Raising a lower bound one Pauli string at a time: H₉⁻ on a cubic lattice with spacing 0.75 Å

H₉⁻, on the sites (0,1,0), (0,1,1), (0,2,0), (0,2,1), (0,3,1), (1,0,0), (1,1,0), (1,2,0), (1,2,1) of a cubic lattice with spacing 0.75 Å. We keep all 10 electrons, in 9 delocalized RHF/6-31G orbitals, named by their main parts. Filled in the mean field: 1 = s(H1) + s(H2) + s(H3) + s(H4) + s(H7) + s(H8) + s(H9), 2 = s(H1) − s(H4) − s(H5) + s(H6) + s(H7) − s(H9), 3 = s(H1) + s(H2) + s(H4) − s(H7) − s(H8) − s(H9), 4 = s(H1) − s(H2) + s(H3) − s(H6) − s(H9), 5 = s(H2) − s(H5) − s(H6). Empty: 6 = s(H1) − s(H3) − s(H4) + s(H5) − s(H6) + s(H7), 7 = s(H1) − s(H2) − s(H7) − s(H8) + s(H9), 8 = s(H2) − s(H4) + s(H5) + s(H6) − s(H7) + s(H8), 9 = s(H1) − s(H2) − s(H3) + s(H4) − s(H7) + s(H8) − s(H9).

We keep only the states in which each of the orbital pairs (2, 8), (3, 7), (4, 9) and (5, 6) holds one up and one down electron. Orbital 1 stays full. Each electron is then a qubit, which is 0 in the first orbital of its pair and 1 in the second. Qubits 1, 2, 3 and 4 are the pairs' up electrons, and 5, 6, 7 and 8 their down electrons. Leaving out states can only raise the energy, so a lower bound for these qubits is not one for the whole active space. In Pauli strings, with rounded coefficients in millihartree and without its constant or any very small terms, H is defined as the average of this sum and its image under the exchange of qubits 1 ↔ 5, 2 ↔ 6, 3 ↔ 7 and 4 ↔ 8:
−8 X1 − 1276 Z1 + 33 X2 − 889 Z2 − 37 X3 − 1527 Z3 + 10 X4 − 624 Z4 − 66 X1X2 − 6 X1Z2 + 17 Y1Y2 + 16 Z1Z2 + 5 X1Z3 + 16 Y1Y3 + 5 Z1X3 − 23 Z1Z3 − 75 X1X4 + 7 X1Z4 − 24 Y1Y4 + 3 Z1X4 − 24 Z1Z4 + 71 X1X5 + 22 Z1Z5 − 70 X1X6 + 4 X1Z6 + 6 Z1X6 − 19 Z1Z6 − 36 X1X7 − 6 X1Z7 − 10 Z1X7 + 18 Z1Z7 + 8 X1X8 + 4 X1Z8 − 3 Z1X8 + 3 Z1Z8 − 22 X2X3 + 9 X2Z3 + 11 Y2Y3 + 21 Z2X3 − 2 Z2Z3 + 32 X2X4 − 10 X2Z4 − 9 Y2Y4 − 4 Z2X4 − 2 Z2Z4 + 90 X2X6 + 17 X2Z6 + 19 Z2Z6 − 10 X2X7 − 23 X2Z7 − 12 Z2X7 − 12 Z2Z7 + 33 X2X8 − 33 X2Z8 + 4 Z2X8 + 3 Z2Z8 + 45 X3X4 − 2 X3Z4 − 9 Y3Y4 + 4 Z3X4 + 6 Z3Z4 + 62 X3X7 + 13 X3Z7 + 19 Z3Z7 + 22 X3X8 + 23 X3Z8 + 13 Z3X8 + 15 Z3Z8 + 99 X4X8 − 27 X4Z8 + 20 Z4Z8

E₀ is the lowest eigenvalue of this H. Its energy is linear in the moments, the expectation values of Pauli strings. As H is real, we can take the state to be real, so that strings with an odd number of Y's have moment zero. We also average the state over the exchange, so that a string and its image have the same moment. Minimizing ⟨H⟩ over all values of the moments that meet a chosen set of necessary conditions is a semidefinite program, and gives a lower bound (the moment or sum-of-squares hierarchy, or bootstrap).

The conditions that we impose are:
- Box bounds: every moment is within ±1.
- The square O†O has ⟨O†O⟩ ≥ 0 for every real combination O of the operators in a chosen basis, so that their moment matrix ⟨A†B⟩ is positive semidefinite. The basis can hold 1 and any string on one or two qubits, times i if it has an odd number of Y's. Products follow from X² = Y² = Z² = 1, XY = iZ, YZ = iX and ZX = iY. A moment enters the program when it first appears in H or in a condition, so a larger basis can bring new unknowns. So we test a candidate on the known part of its matrix, leaving out the operators whose products with it are new moments.

This H is small enough to diagonalize, so we do that first. To make a trial state, we take the main kets of the exact lowest state, and optimize and round their amplitudes. This trial state, which we don't normalize, gives an upper bound. Its kets give the qubits in order, with Z = 1 on 0 and Z = −1 on 1.
ψ = 500|00000000⟩ − 39|00010001⟩ − 24|01000100⟩ − 13|10001000⟩ − 10|00100010⟩ + 8|11000000⟩ + 8|00001100⟩ + 7|10010000⟩ + 7|01001000⟩ + 7|10000100⟩ + 7|00001001⟩ − 6|01010000⟩ − 6|00110000⟩ − 6|00000101⟩ − 6|00000011⟩ + 4|01100000⟩ − 4|00010100⟩ + 4|00000110⟩ − 4|01000001⟩ + 3|00101000⟩ − 3|00011000⟩ + 3|10000010⟩ − 3|10000001⟩ − 2|00010010⟩ − 2|00100001⟩ + 2|01010101⟩ + |10100000⟩ + |00100100⟩ + |11001100⟩ + |00001010⟩ + |10011001⟩ + |00110011⟩
Its energy is U ≈ −4277.377, and its correlation energy, counted from its first ket, is 20. By the gap we mean U minus the lower bound, and by a gain or loss a rise or fall of the lower bound. We also use E₀ to judge our progress and decide when to stop.

We start with these operators in the basis:
Basis: 1, X1, Z1, X2, Z2, X3, Z3, X4, Z4, X5, Z5, X6, Z6, X7, Z7, X8, Z8
The bound is then −4823.

At each step we look for single operators or small groups that would rule out the current minimizer, and shortlist them, mainly by cheap estimates that use ψ. We try each candidate by solving again, and keep the one that raises the bound most per operator. Those that we show or work through are picked afterwards: the winner, and a sample that favours large gains and violations. Choices are made before rounding, and ties or very near ties are broken arbitrarily. Gains, losses and computed bounds follow from the rounded gaps, so a very small gain or loss shows as zero. Moments, matrix entries, weights and other diagnostics are each rounded from unrounded values, so they can disagree in the last digits, or show as zero when small. Numbers are computed in floating point unless they are called proved. Proved bounds are rounded outwards, and the windows between them come from the printed numbers, as do percentages. By the minimizer we mean the optimal moments, taken near their analytic centre if they aren't unique.

The dual solution is a certificate: it writes ⟨H⟩ as the bound plus nonnegative terms, such as weighted squares. A term's slack is its value in ψ, so the slacks add up to the gap and show where the bound, or ψ, falls short. In a tight certificate, an operator's square can therefore have a large weight only if the operator nearly annihilates ψ. A certificate's split into squares isn't unique, so squares that we quote in different places can come from different splits. If a square averages to −v at the minimizer, forcing it up to zero should raise the bound by about kv²/2, where k is its stiffness. A new operator often gains more than that, since it allows other squares too. One extra solve gives the stiffness of every square: 1/k = gᵀ(∇²Φ)⁻¹g, where g is the gradient of that average with respect to the independent moments, and Φ = −μ Σ log det is the interior-point solver's barrier, summed over the blocks and scalar inequalities, at the central path's point with μ = gap/200. These estimates can be a poor guide, so we leave them out of a step's table, or its set of worked examples, if that has an estimate far above the gap.

Step 1. The gap is 546. We try 33 candidates, and show 7.
Terms with most slack, taking at most one from each block: the square of X4 + X8 − 0.94 X1 − 0.94 X5 + … with weight 31 has 128.
The off-diagonal moments that lower the minimizer's energy most, relative to ψ, are ⟨X4X8⟩ = −1.00 (−0.15 in ψ; coefficient 99 in ⟨H⟩, counting every term with this moment), ⟨X2X6⟩ = −1.00 (−0.09 in ψ; coefficient 90 in ⟨H⟩) and ⟨X1X4⟩ = 1.00 (0.03 in ψ; coefficient −75 in ⟨H⟩).
add | lowest eigenvector of the enlarged matrix | eigenvalue −v | eigenvector's square in ψ | k | kv²/2 | gain
iY1, iY4 | 0.5 X1 + 0.5 iY1 − 0.5 X4 − 0.5 iY4 + … | −1.0 | 0.01 | 730 | 365 | 325
iY4 | 0.8 X4 + 0.5 iY4 − 0.1 X1 + 0.1 X2 + … | −0.56 | 0.14 | 350 | 55 | 180
iY1Z3 | 0.6 X1 + 0.6 X3 + 0.6 iY1Z3 + … | −1.0 | 0.34 | 170 | 85 | 192
iZ1Y3 | 0.6 X1 + 0.6 X3 + 0.6 iZ1Y3 + … | −1.0 | 0.34 | 170 | 85 | 141
iY1X4 | 0.6 Z1 − 0.6 Z4 − 0.6 iY1X4 + … | −1.0 | 0.34 | 400 | 200 | 119
iZ1Y4 | 0.6 X1 − 0.6 X4 − 0.6 iZ1Y4 + … | −1.0 | 0.34 | 400 | 200 | 186
iY1X8 | 0.8 Z1 + 0.5 iY1X8 − 0.1 Z2 − 0.1 + … | −0.56 | 0.26 | 1100 | 172 | 95
We keep iY1Z3. To see why iY1Z3 and X1 go together, note that iY1Z3|00000000⟩ = −X1|00000000⟩. So this ket of ψ is annihilated by iY1Z3 + X1. Its square averages to 0.008 in ψ, against 1.0 for iY1Z3 alone. The new certificate has iY1Z3 in the square of X1 + 0.97 iY1Z3 − 0.11 X4 + 0.1 X5 + …, with weight 338.

Step 2. The gap is 354. We try 30 candidates, and show 10.
Terms with most slack: the square of X4 + 0.95 X8 + 0.41 X6 + 0.41 X2 + … with weight 50 has 100; 24(1 − ⟨Y1Y4⟩) has 25.
(a) The minimizer has ⟨Y2Y3⟩ = −1 (−0.02 in ψ; coefficient 11 in ⟨H⟩), ⟨Y1Y2⟩ = −1 (−0.03 in ψ; coefficient 17 in ⟨H⟩) and ⟨Y1Y3⟩ = −0.08. For O = iY2Z3 + 0.7 X3 + 0.7 iY1Z3,
⟨O†O⟩ = 1.98 + 1.4⟨Y2Y3⟩ + 1.4⟨Y1Y2⟩ + 0.98⟨Y1Y3⟩ = 1.98 − 1.40 − 1.40 − 0.08 = −0.90, against 1.9 in ψ.
Adding iY2Z3 would give the enlarged matrix the lowest eigenvalue −1.1, whose eigenvector's square has stiffness 160, which suggests a gain of 97. It gains 103.
(b) The minimizer has ⟨Y1Y4⟩ = 1 (−0.03 in ψ; coefficient −24 in ⟨H⟩), ⟨Y3Y4⟩ = 1 (0.02 in ψ; coefficient −9 in ⟨H⟩), ⟨X1X3⟩ = −0.15 and ⟨Z1Z3⟩ = 0.97. For O = iY1Z3 − iZ3Y4 + 0.7 X3 + 0.6 X1,
⟨O†O⟩ = 2.85 − 2⟨Y1Y4⟩ + 1.4⟨Y1Y3⟩ − 1.2⟨Z1Z3⟩ − 1.4⟨Y3Y4⟩ + 0.84⟨X1X3⟩ = 2.85 − 2.00 − 0.11 − 1.16 − 1.40 − 0.13 = −1.95, against 1.7 in ψ.
Adding iZ3Y4 would give eigenvalue −1.0 and stiffness 150, so we expect 75. It gains 132.
Gains from other candidates: iY5 → 9; iY1Z4, iZ1Y4 and iY2Z4 → 225; iZ1Y4 → 129; iY2Z3 and iZ3Y4 → 237; X2Z6 → 77; iX3Y7 → 65; X4X8 → 93; Z4X8 → 91.
We keep iZ3Y4. Note that iZ3Y4|00000000⟩ = −X4|00000000⟩. So this ket of ψ is annihilated by iZ3Y4 + X4. Its square averages to 0.028 in ψ, against 1.0 for iZ3Y4 alone. The new certificate has iZ3Y4 in the square of X4 + 0.94 iZ3Y4 + 0.25 X8 − 0.14 X1 + …, with weight 171.

Step 3. The gap is 221.7. We try 33 candidates, and show 7.
Terms with most slack: the square of X2 + X6 − 0.65 X3 − 0.63 X7 + … with weight 32 has 85.
Off the diagonal, the energy is lowered most by ⟨X2X6⟩ = −1.00 (−0.09 in ψ; coefficient 90 in ⟨H⟩), ⟨X3X7⟩ = −0.85 (−0.04 in ψ; coefficient 62 in ⟨H⟩), ⟨X3X4⟩ = −0.58 (−0.02 in ψ; coefficient 45 in ⟨H⟩) and ⟨X2X3⟩ = 0.89 (0.02 in ψ; coefficient −22 in ⟨H⟩).
The minimizer has ⟨Y1Y2⟩ = −1 (−0.03 in ψ; coefficient 17 in ⟨H⟩), ⟨X1X2⟩ = −0.14 and ⟨Z1Z2⟩ = 1.00. For O = iZ1Y2 + 0.7 X1 + 0.7 X2,
⟨O†O⟩ = 1.98 + 1.4⟨Y1Y2⟩ − 1.4⟨Z1Z2⟩ + 0.98⟨X1X2⟩ = 1.98 − 1.40 − 1.40 − 0.14 = −0.96, against 0.57 in ψ.
Adding iZ1Y2 would bring in the new moment ⟨Z1Y2Z3Y4⟩, and give eigenvalue −0.80 and stiffness 280, so we expect 90. It gains 91.4.
Other candidates:
add | eigenvector | −v | in ψ | k | kv²/2 | gain
iX2Y3 | 0.6 Z2 − 0.6 iX2Y3 + 0.5 Z3 − 0.2 Z8 + … | −0.79 | 0.31 | 77 | 24 | 19.2
iY2Z3 | 0.6 iY2Z3 + 0.4 X3 − 0.4 iZ3Y4 + 0.4 iY1Z3 + … | −1.2 | 0.42 | 170 | 122 | 104.3
iY2Z4 | 0.6 iY2Z4 + 0.5 X2 − 0.5 X4 − 0.2 X3 + … | −0.80 | 0.17 | 160 | 51 | 71.2
iX2Y6 | 0.8 Z6 + 0.5 iX2Y6 − 0.1 Z5 − 0.1 + … | −0.56 | 0.20 | 3600 | 564 | 77.8
iY2X6 | 0.8 Z2 + 0.5 iY2X6 − 0.1 Z1 − 0.1 + … | −0.56 | 0.20 | 3600 | 564 | 77.8
Z2X6 | 0.7 X6 + 0.5 X2 − 0.5 Z2X6 + … | −0.41 | 0.23 | 5400 | 454 | 76.4
We keep iY2Z3. Note that iY2Z3|00000000⟩ = −X2|00000000⟩. So this ket of ψ is annihilated by iY2Z3 + X2. Its square averages to 0.014 in ψ, against 1.0 for iY2Z3 alone. The new certificate has iY2Z3 in the square of X2 + 0.96 iY2Z3 + 0.28 X6 + 0.06 iY1Z3 + …, with weight 140, and its cross terms with iY2Z3 supply all of the coefficient 17 of ⟨Y1Y2⟩ in ⟨H⟩.

Step 4. The gap is 117.4. We try 29 candidates, and show 13.
Terms with most slack: the square of X7 + 0.95 X3 + 0.43 X8 − 0.32 + … with weight 35 has 79.
(a) The minimizer has ⟨X3X7⟩ = −0.76 (−0.04 in ψ; coefficient 62 in ⟨H⟩) and ⟨Z3Z8⟩ = 1.00. For O = X7 + 0.8 iZ4Y7 + 0.6 X3,
⟨O†O⟩ = 2 − 1.6⟨Z3Z8⟩ + 1.2⟨X3X7⟩ = 2.00 − 1.60 − 0.91 = −0.51, against 0.38 in ψ.
Adding iZ4Y7 would bring in the new moments ⟨Y3Y8⟩, ⟨Y1Z3Z4Y7⟩ and ⟨Y2Z3Z4Y7⟩. It gains 49.8.
(b) The minimizer has ⟨Z3⟩ = 0.98. For O = X3 + 0.8 iY3 + 0.6 X7,
⟨O†O⟩ = 2 − 1.6⟨Z3⟩ + 1.2⟨X3X7⟩ = 2.00 − 1.57 − 0.91 = −0.48, against 0.35 in ψ.
Adding iY3 gains 68.4.
Gains from other candidates: iY7 → 67.7; iX1Y3 and Y1Y3 → 5.5; iZ1Y3 → 58.5; iZ1Y7 → 59.3; iZ2Y7 → 58.5; iY3Z5 → 60.4; iY3Z6 → 59.1; iY3Z8 → 49.6; X5X7 and iY5X7 → 5.2; iZ5Y7 → 55.8; iY7X8 → 15.8.
We keep iY3. Note that iY3|00000000⟩ = −X3|00000000⟩. So this ket of ψ is annihilated by iY3 + X3. Its square averages to 0.003 in ψ, against 1.0 for iY3 alone. The new certificate has iY3 in the square of X3 + 0.97 iY3 + 0.17 X7 − 0.13 + …, with weight 179.

Step 5. The gap is 49.0. We try 29 candidates, and show 10.
Terms with most slack: the square of X1 + 0.85 iY1Z3 − 0.84 X2 − 0.72 iY2Z3 + … with weight 89 has 15.
(a) The minimizer has ⟨X4X8⟩ = −0.41 (−0.15 in ψ; coefficient 99 in ⟨H⟩) and ⟨Z4⟩ = 0.98. For O = X4 + 0.9 iY4 + 0.4 X8,
⟨O†O⟩ = 1.97 − 1.8⟨Z4⟩ + 0.8⟨X4X8⟩ = 1.970 − 1.764 − 0.328 = −0.122, against 0.070 in ψ.
Adding iY4 would bring in the new moments ⟨Y1Z3Y4⟩ and ⟨Y2Z3Y4⟩, and give eigenvalue −0.083 and stiffness 5300, so we expect 18. It gains 25.3.
(b) For O = X8 + 0.9 iY8 + 0.4 X4,
⟨O†O⟩ = 1.97 − 1.8⟨Z4⟩ + 0.8⟨X4X8⟩ = 1.970 − 1.764 − 0.328 = −0.122, against 0.070 in ψ.
Adding iY8 would bring in 4 new moments, and give eigenvalue −0.083 and stiffness 5300, so we expect 18. It gains 25.1.
Gains from other candidates: iY6 → 22.6; iY2X6 → 13.6; iZ3Y8 → 4.1; X4X8 → 19.5; iX4Y8 → 19.1; iY4X8 → 19.0; Y4Y8 and Z4Z8 → 19.9; iZ6Y8 → 15.6.
We keep iY4. Note that iY4|00000000⟩ = −X4|00000000⟩. So this ket of ψ is annihilated by iY4 + X4. Its square averages to 0.027 in ψ, against 1.0 for iY4 alone. The new certificate has iY4 in the square of X4 + 0.99 iY4 + 0.18 X8 + 0.08 X3 + …, with weight 275.

Step 6. The gap is 23.73. We try 29 candidates, and show 7.
Terms with most slack: the square of X1 − 0.98 X2 + 0.88 iY1Z3 − 0.86 iY2Z3 + … with weight 103 has 9.
(a) The minimizer has ⟨X2X6⟩ = −0.25 (−0.09 in ψ; coefficient 90 in ⟨H⟩) and ⟨Z2Z7⟩ = 0.998. For O = X6 + iZ3Y6 + 0.2 X2,
⟨O†O⟩ = 2.04 − 2⟨Z2Z7⟩ + 0.4⟨X2X6⟩ = 2.040 − 1.996 − 0.100 = −0.056, against 0.017 in ψ.
Adding iZ3Y6 would bring in 5 new moments, and give eigenvalue −0.038 and stiffness 4400, so we expect 3.2. It gains 1.78.
(b) The minimizer has ⟨Z2⟩ = 0.994. For O = X2 + iY2 + 0.2 X6,
⟨O†O⟩ = 2.04 − 2⟨Z2⟩ + 0.4⟨X2X6⟩ = 2.040 − 1.988 − 0.100 = −0.048, against 0.014 in ψ.
Adding iY2 would bring in the new moment ⟨Y1Y2Z3⟩, and give eigenvalue −0.035 and stiffness 13000, so we expect 8.0. It gains 14.23.
Gains from other candidates: iY1 → 12.85; iY6 → 14.14; iY2X6 → 8.43; iY2Z7 → 1.78; Z3Z7 → 0.60.
We keep iY2. The new certificate has iY2 in the square of X2 + 0.98 iY2 + 0.11 X6 + 0.06 + …, with weight 415.

Step 7. The gap is 9.50. We try 29 candidates, and show 12.
(a) The minimizer has ⟨Z4Z8⟩ = 0.920 (1.00 in ψ) and ⟨Z4⟩ = 0.980. For O = Z4 + Z8 − Z4Z8 − 1,
⟨O†O⟩ = 4 + 4⟨Z4Z8⟩ − 8⟨Z4⟩ = 4.000 + 3.680 − 7.840 = −0.160, against 0.10 in ψ.
Adding Z4Z8 would bring in 7 new moments, and give eigenvalue −0.039 and stiffness 2400, so we expect 1.8. It gains 0.67.
(b) The minimizer has ⟨X1X5⟩ = −0.14 (−0.05 in ψ; coefficient 71 in ⟨H⟩) and ⟨Z1⟩ = 0.998. For O = X1 + iY1 + 0.1 X5,
⟨O†O⟩ = 2.01 − 2⟨Z1⟩ + 0.2⟨X1X5⟩ = 2.0100 − 1.9960 − 0.0280 = −0.0140, against 0.0053 in ψ.
Adding iY1 would give eigenvalue −0.013 and stiffness 40000, so we expect 3.4. It gains 6.75.
Gains from other candidates: iY5 → 6.66; iY7 and iZ5Y7 → 2.42; Z1X5 → 2.47; X2Z6 → 0.45; Z2Z6 → 0.33; iZ4Y5 and iY5Z8 → 0.77; Z4Z6 → 0.04; X4X8 → 1.08; X4Z8 → 1.15; iY4X8 → 0.03.
We keep iY1. The new certificate has iY1 in the square of X1 + 0.96 iY1 + 0.06 X5 − 0.022 iY4 + …, with weight 558, and its cross terms with iY1 supply all of the coefficient −24 of ⟨Y1Y4⟩ in ⟨H⟩.

Step 8. The gap is 2.746. We try 30 candidates, and show 7.
Terms with most slack: the square of X4 + 0.93 iY4 − 0.84 Z4 + 1.39 + … with weight 24 has 1.2.
(a) The minimizer has ⟨Z2Z8⟩ = 0.998 (0.981 in ψ) and ⟨X4X8⟩ = −0.182 (−0.155 in ψ; coefficient 99 in ⟨H⟩). For O = Z2 − Z8 − 0.2 iX4Y8,
⟨O†O⟩ = 2.04 − 2⟨Z2Z8⟩ + 0.4⟨X4X8⟩ = 2.040 − 1.996 − 0.073 = −0.029, against 0.016 in ψ.
Adding iX4Y8 would bring in 6 new moments, and give eigenvalue −0.019 and stiffness 740, so we expect 0.13. It gains 0.241.
(b) The minimizer has ⟨Z4Z8⟩ = 0.928 (1.00 in ψ) and ⟨Z4⟩ = 0.982. For O = X4 + 0.5 iY4 − 0.5 X4Z8 + 0.2 X8,
⟨O†O⟩ = 1.54 − 2⟨Z4⟩ + 0.4⟨X4X8⟩ + 0.5⟨Z4Z8⟩ = 1.540 − 1.964 − 0.073 + 0.464 = −0.033, against 0.0035 in ψ.
Adding X4Z8 would bring in 13 new moments, and give eigenvalue −0.022 and stiffness 10000, so we expect 2.4. It gains 1.311.
Gains from other candidates: iY8 and iZ1Y8 → 0.305; Z2Z4 → 0.118; X2X6 → 0.489; Z4Z8 → 0.660; iZ5Y8 → 0.225.
We keep X4Z8. The new certificate has X4Z8 in the square of X4 + 0.66 iY4 − 0.33 X4Z8 − 0.06 Z8 + …, with weight 77, and its cross terms with X4Z8 supply 3.2 of the coefficient 10 of ⟨X4⟩ in ⟨H⟩.

Step 9. The gap is 1.435. We try 29 candidates, and show 7.
(a) The minimizer has ⟨Z1Z6⟩ = 0.9987 (0.992 in ψ) and ⟨X2X6⟩ = −0.106. For O = Z1 − Z6 − 0.1 iX2Y6,
⟨O†O⟩ = 2.01 − 2⟨Z1Z6⟩ + 0.2⟨X2X6⟩ = 2.0100 − 1.9974 − 0.0212 = −0.0086, against 0.0072 in ψ.
Adding iX2Y6 would bring in 6 new moments, and give eigenvalue −0.0057 and stiffness 33000, so we expect 0.54. It gains 0.160.
(b) The minimizer has ⟨Z2Z6⟩ = 0.970 (0.997 in ψ) and ⟨Z2⟩ = 0.9924. For O = X2 + 0.5 iY2 − 0.5 X2Z6 + 0.1 X6,
⟨O†O⟩ = 1.51 − 2⟨Z2⟩ + 0.2⟨X2X6⟩ + 0.5⟨Z2Z6⟩ = 1.5100 − 1.9848 − 0.0212 + 0.4850 = −0.0110, against 0.0018 in ψ.
Adding X2Z6 would bring in 14 new moments, and give eigenvalue −0.0078 and stiffness 40000, so we expect 1.2. It gains 0.555.
Gains from other candidates: iY7 → 0.002; X1Z2 and iY1Z2 → 0.357; Z4X8 → 0.038; Z5Z6 → 0.307; X6Z8 → 0.016.
We keep X2Z6.

Step 10. The gap is 0.880. We try 29 candidates, and show 9.
Terms with most slack: the square of Z5 + 0.85 Z1 + 0.81 Z3 − 2.66 + … with weight 17 has 0.37.
Off the diagonal, the energy is lowered most by ⟨X1X5⟩ = −0.059 (−0.051 in ψ; coefficient 71 in ⟨H⟩), ⟨X4X8⟩ = −0.158 (−0.155 in ψ; coefficient 99 in ⟨H⟩) and ⟨X1X2⟩ = 0.033 (0.029 in ψ; coefficient −66 in ⟨H⟩).
add | eigenvector | −v | in ψ | k | kv²/2 | gain
iX1Y2 | 0.6 Z1 + 0.5 Z2 − 0.4 Z6 − 0.04 iX1Y2 + … | −0.0017 | 0.0031 | 78000 | 0.11 | 0.087
X1Z2 | 0.6 X2 + 0.5 X1 + 0.4 iY2 − 0.3 X1Z2 + … | −0.0018 | 0.0013 | 48000 | 0.078 | 0.067
X1Z2, iY1Z2 | 0.5 X1Z2 + 0.5 iY1Z2 − 0.5 X1 − 0.4 iY1 + … | −0.0085 | 0.00090 | 4800 | 0.17 | 0.122
iY1X2 | 0.6 Z1 + 0.6 Z2 − 0.4 Z6 − 0.04 iY1X2 + … | −0.0017 | 0.0029 | 74000 | 0.11 | 0.077
X3Z7 | 0.8 X3 + 0.4 iY3 − 0.4 X3Z7 + 0.04 X7 + … | −0.0013 | 0.00022 | 250000 | 0.21 | 0.070
X5Z6 | 0.5 X2 − 0.5 X2Z6 − 0.5 X5Z6 + 0.5 X5 + … | −0.048 | 0.0020 | 56 | 0.065 | 0.032
iY5X6 | 0.6 Z5 + 0.6 Z6 − 0.4 Z2 − 0.04 iY5X6 + … | −0.0017 | 0.0029 | 75000 | 0.11 | 0.076
Z5Z6 | 0.5 Z5 − 0.5 Z5Z6 + 0.5 Z6 − 0.5 + … | −0.0061 | 0.0010 | 5600 | 0.10 | 0.062
X6Z8 | 0.5 X4 − 0.5 X4Z8 + 0.5 X6Z8 − 0.5 X6 + … | −0.036 | 0.0044 | 43 | 0.028 | 0.019
We keep iX1Y2.

Step 11. The gap is 0.793. We try 29 candidates, and show 9.
add | eigenvector | −v | in ψ | k | kv²/2 | gain
iY5 | 0.5 X5 + 0.5 iY5 − 0.4 X2Z6 + 0.4 X2 + … | −0.029 | 0.0016 | 190 | 0.080 | 0.040
iY1X5 | 0.8 Z1 − 0.3 Z7 + 0.3 Z2 + 0.04 iY1X5 + … | −0.0017 | 0.0020 | 76000 | 0.11 | 0.062
X1X6, iY1X6 | 0.5 Z2 − 0.5 X1X6 − 0.5 iY1X6 − 0.3 + … | −0.024 | 0.0033 | 170 | 0.049 | 0.036
iY2Z6 | 0.7 X2Z6 + 0.5 iY2 + 0.4 iY2Z6 + 0.2 X2 + … | −0.0020 | 0.0036 | 41000 | 0.082 | 0.041
Z2X6 | 0.5 X1 − 0.5 Z2X6 + 0.5 X6 − 0.3 X4 + … | −0.034 | 0.0015 | 590 | 0.34 | 0.066
X3Z7 | 0.8 X3 + 0.4 iY3 − 0.4 X3Z7 + 0.04 X7 + … | −0.0013 | 0.00022 | 260000 | 0.22 | 0.070
Z3Z7 | 0.5 Z3 + 0.5 Z7 − 0.5 Z3Z7 − 0.5 | −0.0027 | 0.0016 | 43000 | 0.16 | 0.047
X5Z6 | 0.5 X2 − 0.5 X2Z6 − 0.5 X5Z6 + 0.5 X5 + … | −0.047 | 0.0020 | 57 | 0.063 | 0.031
X6Z8 | 0.5 X4 − 0.5 X4Z8 + 0.5 X6Z8 − 0.5 X6 + … | −0.036 | 0.0044 | 41 | 0.027 | 0.018
We keep X3Z7.

Step 12. The gap is 0.723. We try 29 candidates, and show 8.
add | eigenvector | −v | in ψ | k | kv²/2 | gain
iZ1Y4 | 0.8 X4 + 0.6 iZ1Y4 + 0.1 iY4 + 0.1 X8 + … | −0.0040 | 0.0017 | 6700 | 0.054 | 0.094
iY1X5 | 0.7 Z1 − 0.3 Z4 + 0.04 iY1X5 − 0.5 + … | −0.0013 | 0.0016 | 110000 | 0.093 | 0.062
iY2Z6 | 0.7 X2Z6 + 0.5 iY2 + 0.4 iY2Z6 + 0.2 X2 + … | −0.0020 | 0.0036 | 45000 | 0.090 | 0.041
Z2X6 | 0.5 X1 − 0.5 Z2X6 + 0.5 X6 − 0.3 X4 + … | −0.034 | 0.0015 | 660 | 0.38 | 0.073
X3Z5, iY3Z5 | 0.5 X3 + 0.5 iY3 − 0.5 X3Z5 − 0.5 iY3Z5 + … | −0.0027 | 0.00014 | 16000 | 0.058 | 0.049
X5Z6 | 0.5 X2 − 0.5 X2Z6 − 0.5 X5Z6 + 0.5 X5 + … | −0.047 | 0.0020 | 60 | 0.066 | 0.033
iY5Z8 | 0.5 X5 + 0.5 iY5Z8 − 0.4 X2Z6 + 0.4 X2 + … | −0.028 | 0.0085 | 180 | 0.071 | 0.041
X6Z8 | 0.5 X4 − 0.5 X4Z8 + 0.5 X6Z8 − 0.5 X6 + … | −0.036 | 0.0044 | 40 | 0.026 | 0.017
We keep iZ1Y4.

Step 13. The gap is 0.629. We try 29 candidates, and show 8.
Terms with most slack: the square of Z1 + 0.56 Z3 − 0.52 Z6 − 2.08 + … with weight 28 has 0.26.
Off the diagonal, the energy is lowered most by ⟨X1X5⟩ = −0.058 (−0.051 in ψ; coefficient 71 in ⟨H⟩), ⟨X4X8⟩ = −0.1575 (−0.1545 in ψ; coefficient 99 in ⟨H⟩) and ⟨X1X4⟩ = 0.0315 (0.0283 in ψ; coefficient −75 in ⟨H⟩).
add | eigenvector | −v | in ψ | k | kv²/2 | gain
Z1Z2 | 0.5 Z1 − 0.5 Z1Z2 + 0.5 Z2 − 0.5 + … | −0.0035 | 0.00003 | 13000 | 0.080 | 0.065
X1X5 | 0.4 Z1 + 0.4 Z5 − 0.05 X1X5 − 0.8 + … | −0.0017 | 0.00082 | 79000 | 0.11 | 0.114
X1Z5 | 0.8 X1 + 0.4 iY1 − 0.4 X1Z5 + 0.05 X5 + … | −0.0019 | 0.00067 | 80000 | 0.14 | 0.095
Z2X6 | 0.5 Z2X6 − 0.5 X1 − 0.5 X6 + 0.3 X4 + … | −0.034 | 0.0015 | 690 | 0.40 | 0.070
Z3Z8 | 0.5 Z8 − 0.5 Z3Z8 + 0.5 Z3 − 0.5 + … | −0.0022 | 0.00008 | 29000 | 0.070 | 0.027
Z4X8 | 0.5 Z4X8 − 0.5 X8 + 0.5 X2 + 0.3 X1 + … | −0.030 | 0.0012 | 310 | 0.14 | 0.029
X5Z6 | 0.5 X2 − 0.5 X2Z6 − 0.5 X5Z6 + 0.5 X5 + … | −0.047 | 0.0020 | 62 | 0.068 | 0.034
X6Z8 | 0.5 X4 − 0.5 X4Z8 + 0.5 X6Z8 − 0.5 X6 + … | −0.035 | 0.0044 | 31 | 0.019 | 0.012
We keep X1X5.

Step 14. The gap is 0.515. We try 29 candidates, and show 8.
add | eigenvector | −v | in ψ | k | kv²/2 | gain
iY1X5 | 0.5 X1X5 + 0.5 iY1X5 − 0.4 Z2 − 0.3 Z6 + … | −0.043 | 0.0080 | 11 | 0.010 | 0.055
iY1Z7 | 0.7 iY1 + 0.6 X1 − 0.4 iY1Z7 + 0.3 iY1Z3 + … | −0.00082 | 0.00032 | 650000 | 0.22 | 0.076
Z1Z7 | 0.6 Z7 − 0.5 Z1Z7 + 0.4 Z1 − 0.5 + … | −0.0032 | 0.00042 | 46000 | 0.24 | 0.082
Z2X6 | 0.5 Z2X6 − 0.5 X1 − 0.5 X6 + 0.3 X4 + … | −0.034 | 0.0015 | 690 | 0.40 | 0.069
iY2Z7 | 0.8 X2 + 0.6 iY2Z7 + 0.2 iY2 − 0.08 X2Z6 + … | −0.0021 | 0.0010 | 77000 | 0.17 | 0.074
Z3Z5 | 0.6 Z3 − 0.5 Z3Z5 + 0.4 Z5 − 0.5 + … | −0.0032 | 0.00042 | 47000 | 0.24 | 0.082
X5Z6 | 0.5 X5 − 0.5 X5Z6 + 0.5 X2 − 0.5 X2Z6 + … | −0.052 | 0.0021 | 45 | 0.061 | 0.038
X6Z8 | 0.5 X4 − 0.5 X4Z8 + 0.5 X6Z8 − 0.5 X6 + … | −0.035 | 0.0044 | 31 | 0.019 | 0.013
We keep Z1Z7.

Step 15. The gap is 0.433. We try 29 candidates, and show 6.
Terms with most slack: the square of X2 + 0.89 iY2 + 0.74 X4 + 0.66 iY4 + … with weight 238 has 0.10.
Off the diagonal, the energy is lowered most by ⟨X4X8⟩ = −0.1575 (−0.1545 in ψ; coefficient 99 in ⟨H⟩), ⟨X1X4⟩ = 0.0315 (0.0283 in ψ; coefficient −75 in ⟨H⟩) and ⟨X4Z8⟩ = 0.008 (0.000 in ψ; coefficient −27 in ⟨H⟩).
add | eigenvector | −v | in ψ | k | kv²/2 | gain
iY1X5 | 0.5 X1X5 + 0.5 iY1X5 − 0.4 Z6 − 0.4 Z2 + … | −0.066 | 0.010 | 4.7 | 0.010 | 0.012
iZ1Y5 | 0.5 X5 + 0.5 iZ1Y5 − 0.4 X2Z6 + 0.4 X2 + … | −0.030 | 0.0023 | 180 | 0.081 | 0.043
iZ2Y5 | 0.5 X5 + 0.5 iZ2Y5 − 0.4 X3Z7 + 0.4 X3 + … | −0.021 | 0.0040 | 120 | 0.026 | 0.015
Z2X6 | 0.5 Z2X6 − 0.5 X1 − 0.5 X6 + 0.3 X4 + … | −0.034 | 0.0015 | 650 | 0.38 | 0.058
X5Z6 | 0.5 X5 − 0.5 X5Z6 + 0.4 X1 + 0.4 X2 + … | −0.067 | 0.0026 | 19 | 0.043 | 0.040
iY5Z6 | 0.5 X5 + 0.5 iY5Z6 − 0.4 X2Z6 + 0.4 X2 + … | −0.032 | 0.0031 | 170 | 0.087 | 0.047
We keep Z2X6.

Step 16. The gap is 0.375. We try 29 candidates, and show 10.
add | eigenvector | −v | in ψ | k | kv²/2 | gain
iY6 | 0.6 iY6 + 0.5 X4Z8 − 0.5 X4 + 0.3 X6 + … | −0.023 | 0.0016 | 83 | 0.022 | 0.027
iX1Y5 | 0.5 X1X5 + 0.5 iX1Y5 − 0.4 Z2 − 0.4 Z6 + … | −0.067 | 0.010 | 5.4 | 0.012 | 0.013
iY1X5 | 0.5 X1X5 + 0.5 iY1X5 − 0.4 Z6 − 0.4 Z2 + … | −0.069 | 0.010 | 5.1 | 0.012 | 0.013
Z1X7 | 0.6 iY1Z3 − 0.5 Z1X7 + 0.5 X7 − 0.3 iY1 + … | −0.015 | 0.0025 | 180 | 0.020 | 0.008
iZ2Y5 | 0.5 X5 + 0.5 iZ2Y5 − 0.4 X3Z7 + 0.4 X3 + … | −0.021 | 0.0038 | 120 | 0.026 | 0.023
iZ2Y6 | 0.6 iZ2Y6 + 0.5 X4Z8 − 0.5 X4 + 0.3 Z2X6 + … | −0.022 | 0.0015 | 82 | 0.020 | 0.033
Z3X5 | 0.6 X3Z7 − 0.5 X5 + 0.5 Z3X5 − 0.3 X3 + … | −0.017 | 0.0010 | 180 | 0.026 | 0.011
X3Z8, iY3Z8 | 0.5 X3Z8 + 0.5 iY3Z8 − 0.5 X3 − 0.5 iY3 + … | −0.0021 | 0.00005 | 31000 | 0.068 | 0.025
Z4X8 | 0.5 Z4X8 − 0.5 X8 + 0.3 X2 + 0.3 iY2 + … | −0.033 | 0.0016 | 210 | 0.11 | 0.029
X5Z7 | 0.5 X3 − 0.5 X3Z7 − 0.5 X5Z7 + 0.5 X5 + … | −0.030 | 0.0008 | 62 | 0.028 | 0.010
We keep iZ2Y6.

In tables, O combines the new operators, and perhaps some already in the basis, so that its square has a negative average at the minimizer.

Steps 17 to 22, showing only what we keep:
step | gap | add | O | ⟨O†O⟩ | in ψ | gain
17 | 0.342 | iZ2Y5 | X3 + X5 − X3Z7 + 0.9 iZ2Y5 | −0.045 | 0.027 | 0.025
18 | 0.317 | iY1Z5 | iY1 + 0.624 X1 − 0.38 iY1Z5 − 0.054 iZ2Y5 − 0.023 X2Z6 − 0.02 X4 | −0.000077 | 0.00085 | 0.046
19 | 0.271 | iY4Z7 | X4 − 0.74 iY4Z7 + 0.67 iY4 + 0.55 iZ3Y4 − 0.5 X4Z8 + 0.16 X8 | −0.00049 | 0.0017 | 0.016
20 | 0.255 | iY5 | X1 + X5 + 0.95 iY1 + 0.95 iY5 + 0.06 iY2 − 0.06 X6 | −0.0055 | 0.0011 | 0.016
21 | 0.239 | iY5Z6 | (no short one found with round coefficients and a sizeable violation) | – | – | 0.014
22 | 0.225 | iY3Z6 | X3 + 0.83 iY3 + 0.17 iY3Z6 + 0.04 X7 + 0.026 X4Z8 − 0.015 X2Z6 | −0.000094 | 0.00057 | 0.024

With 22 operators added, the bound is −4277.578 and the gap is 0.201. We stop here, because little is left to gain in this way.

The sum-of-squares certificate for the conditions that we chose, rounded to rational numbers and verified in exact arithmetic, proves E₀ ≥ −4277.579. These are some of its main squares:
weight | operator | slack
763 | X3 + 0.97 iY3 + 0.04 X7 + 0.03 X4 + … | 0.028
433 | X2 + 0.98 iY2 + 0.07 Z2X6 + 0.08 + … | 0.054
335 | X5 + 0.99 iY5 + 0.11 iY1 + 0.1 X1 + … | 0.016
314 | X4 + 0.94 iY4 + 0.16 X8 − 0.09 X1 + … | 0.064
290 | X1 + iY1 − 0.05 iY5 + 0.04 iY1Z3 + … | 0.014
20 | Z2X6 + 0.92 iZ2Y6 − 0.08 X6 − 0.09 + … | 0.003

With the trial state, we have proved −4277.579 ≤ E₀ ≤ −4277.377, a window of 0.202, or 1.0% of ψ's correlation energy. Our earlier diagonalization gave E₀ ≈ −4277.497, so the lower bound is off by 0.082 and the upper by 0.120.